Bounds on the spin states of two spin-3/2 ions joined by a ligand at 105°

The cluster has eight orbitals and 10 electrons, with model parameters in eV:
- ions A and B: orbitals d₁, d₂ and d₃ at ε = −7.6; U = 4, J = 0.6
- ligand L: orbitals x and y at ε = −6; U = 3, J = 0.6
Each atom has Σ εᵢnᵢ + U Σ nᵢ↑nᵢ↓, plus Kanamori's (U − 5J/2)nᵢnⱼ − 2J Sᵢ·Sⱼ + J(c†ᵢ↑c†ᵢ↓cⱼ↓cⱼ↑ + h.c.) for each pair of its orbitals. The hopping −t Σσ (c†ᵢσ cⱼσ + h.c.) has t = 0.63 for A(d₁)–L(x); t = −0.63 for B(d₁)–L(x); t = 0.49 for A(d₁)–L(y) and B(d₁)–L(y); t = 0.1 for A(d₁)–B(d₁).

E(S) is this finite model's lowest energy with total spin S, measured from −44.4 eV, the rounded minimum without hopping. Which spin is lowest, and how much of the Hilbert space does a proof need?

Bounds are rounded outwards (lower ones down, upper ones up, after a tiny safety margin that can shift even round values). Differences and percentages come from the printed numbers.

Write n(s) for an atom with n electrons and spin s. The atomic multiplets used below are
- A and B: 2(1) at −13; 2(0) at −11.8; 3(3/2) at −16.2; 3(1/2) at −14.4; 4(1) at −14.2; 4(0) at −13
- L: 2(1) at −10.8; 2(0) at −9.6 and −8.4; 3(1/2) at −12; 4(0) at −12

Sort the states of spin S into classes by the multiplet on each atom, merging classes that differ by a symmetry of the bond pattern. If a state's parts have lengths xₖ, then ⟨H⟩ ≥ Σ fₖxₖ² − 2Σ τₖₗxₖxₗ, where fₖ is class k's atomic energy and τₖₗ, for l < k, is the norm of the hopping between two classes. So this comparison matrix's lowest eigenvalue bounds E(S) from below. H also conserves the parity of the electron count in each of {A(d₁), L(x), L(y), B(d₁)}, A(d₂), A(d₃), B(d₂) and B(d₃), so each parity sector can have its own matrix, and E(S) is at least the least of their bounds. Numerically a lowest state lies in (even, odd, odd, odd, odd) for S = 0 and 3. There the matrix has 13 classes for S = 0 and three classes for S = 3. Hopping within a class lowers f by the amount shown.

class | A L B | f | τ to earlier rows, S = 0 | τ to earlier rows, S = 3 | x² at the bound, S = 0 | true weight
1 | 3(3/2) 4(0) 3(3/2) | 0 | – | – | 0.746 | 0.801
2 | 4(1) 3(1/2) 3(3/2) | 2 | 1.13 to 1, 0.0333 within | 1.13 to 1, 0.100 within | 0.225 | 0.191
3 | 3(1/2) 4(0) 3(1/2) | 3.6 | – | no such state | 0.0005 | <10⁻⁵
4 | 4(1) 3(1/2) 3(1/2) | 3.8 | 0.0943 to 2, 1.13 to 3, 0.0333 within | no such state | 0.004 | 0.0005
5 | 4(0) 3(1/2) 3(1/2) | 5 | 1.13 to 3, 0.100 to 4, 0.100 within | no such state | 0.00006 | <10⁻⁵
6 | 4(1) 2(1) 4(1) | 5.2 | 0.652 to 2, 0.922 to 4 | 1.13 to 2 | 0.004 | 0.002
7 | 4(1) 4(0) 2(1) | 5.2 | 0.163 to 1, 0.922 to 2, 0.115 to 3, 0.652 to 4 | no such state | 0.012 | 0.002
8 | 4(1) 2(0) 4(1) | 6.4 | 0.922 to 2, 0.652 to 4 | no such state | 0.005 | 0.003
9 | 4(1) 2(1) 4(0) | 6.4 | 0.798 to 4, 0.798 to 5 | no such state | 0.00007 | <10⁻⁵
10 | 4(0) 4(0) 2(0) | 7.6 | 0.200 to 3, 1.13 to 5 | no such state | <10⁻⁵ | <10⁻⁵
11 | 4(1) 2(0) 4(1) | 7.6 | 0.922 to 2, 0.652 to 4 | no such state | 0.003 | 0.0003
12 | 4(0) 2(0) 4(0) | 8.8 | 1.13 to 5 | no such state | <10⁻⁵ | <10⁻⁵
13 | 4(0) 2(0) 4(0) | 10 | 1.13 to 5 | no such state | <10⁻⁵ | <10⁻⁵

With their entries unrounded, the matrices' lowest eigenvalues are at least −0.6404 and −0.5672. Next, keep all states below a cut in f. Alone they give an upper bound. Keeping their coupling to the rest, whose own block is replaced by floors from its comparison matrix, gives a lower bound. For S = 0 the cuts keep 1, 13, 291 and 647 of 1176 states. The last row is a verified diagonalization, and the others took 22 s in all.

method | E(0) | E(1) | E(2) | E(3)
classes by charge alone | ≥ −1.1598 | ≥ −1.1698 | ≥ −0.9530 | ≥ −0.5844
classes by multiplet | ≥ −0.6847 | ≥ −1.0189 | ≥ −0.9451 | ≥ −0.5844
classes by multiplet and parity | ≥ −0.6404 | ≥ −0.7831 | ≥ −0.7779 | ≥ −0.5672
cut at 1 eV | [−0.641, 0.001] | [−0.784, 0.001] | [−0.778, 0.001] | [−0.568, 0.001]
cut at 3 eV | [−0.641, −0.509] | [−0.715, −0.508] | [−0.612, −0.506] | [−0.5423, −0.5044]
cut at 6 eV | [−0.5585, −0.5340] | [−0.5559, −0.5354] | [−0.5505, −0.5381] | [−0.5423, −0.5422]
cut at 10 eV | [−0.5585, −0.5584] | [−0.5559, −0.5558] | [−0.5505, −0.5504] | [−0.5423, −0.5422]
all states | [−0.55849, −0.55848] | [−0.55584, −0.55583] | [−0.55047, −0.55046] | [−0.54225, −0.54224]

For S = 0 the multiplet bound in the sector shown misses the last row's upper end by 0.08192 eV, or 15% of |E(0)|, which measures the gain from hopping. Making the true state's couplings between classes all negative changes nothing, so the slack comes from its parts not attaining the norms and floors. The ground state is a singlet, and the triplet is 2.64 to 2.66 meV higher. Given its upper bound, the rows down to the cut at 6 eV already exclude the other spins shown. Comparing the bounds by multiplet and parity with each other would wrongly favour S = 1. Successive intervals from S = 0 are in the ratio 1 : 2.03 : 3.10, where a Heisenberg coupling gives 1 : 2 : 3 and pure double exchange gives equal ones.

With every hopping scaled, the bound by multiplet and parity and a numerical eigenvector give these brackets.

factor | E(0) | E(1) | E(2) | E(3) | width/|E(0)|
0.25 | [−0.04062, −0.03979] | [−0.0413, −0.0397] | [−0.0413, −0.0395] | [−0.03982, −0.03921] | 2.1%
0.5 | [−0.1629, −0.1544] | [−0.173, −0.153] | [−0.174, −0.152] | [−0.1557, −0.1512] | 5.5%
1.5 | [−1.394, −1.116] | [−1.910, −1.110] | [−1.801, −1.097] | [−1.133, −1.076] | 25%
2 | [−2.373, −1.769] | [−3.897, −1.757] | [−3.045, −1.733] | [−1.785, −1.693] | 34%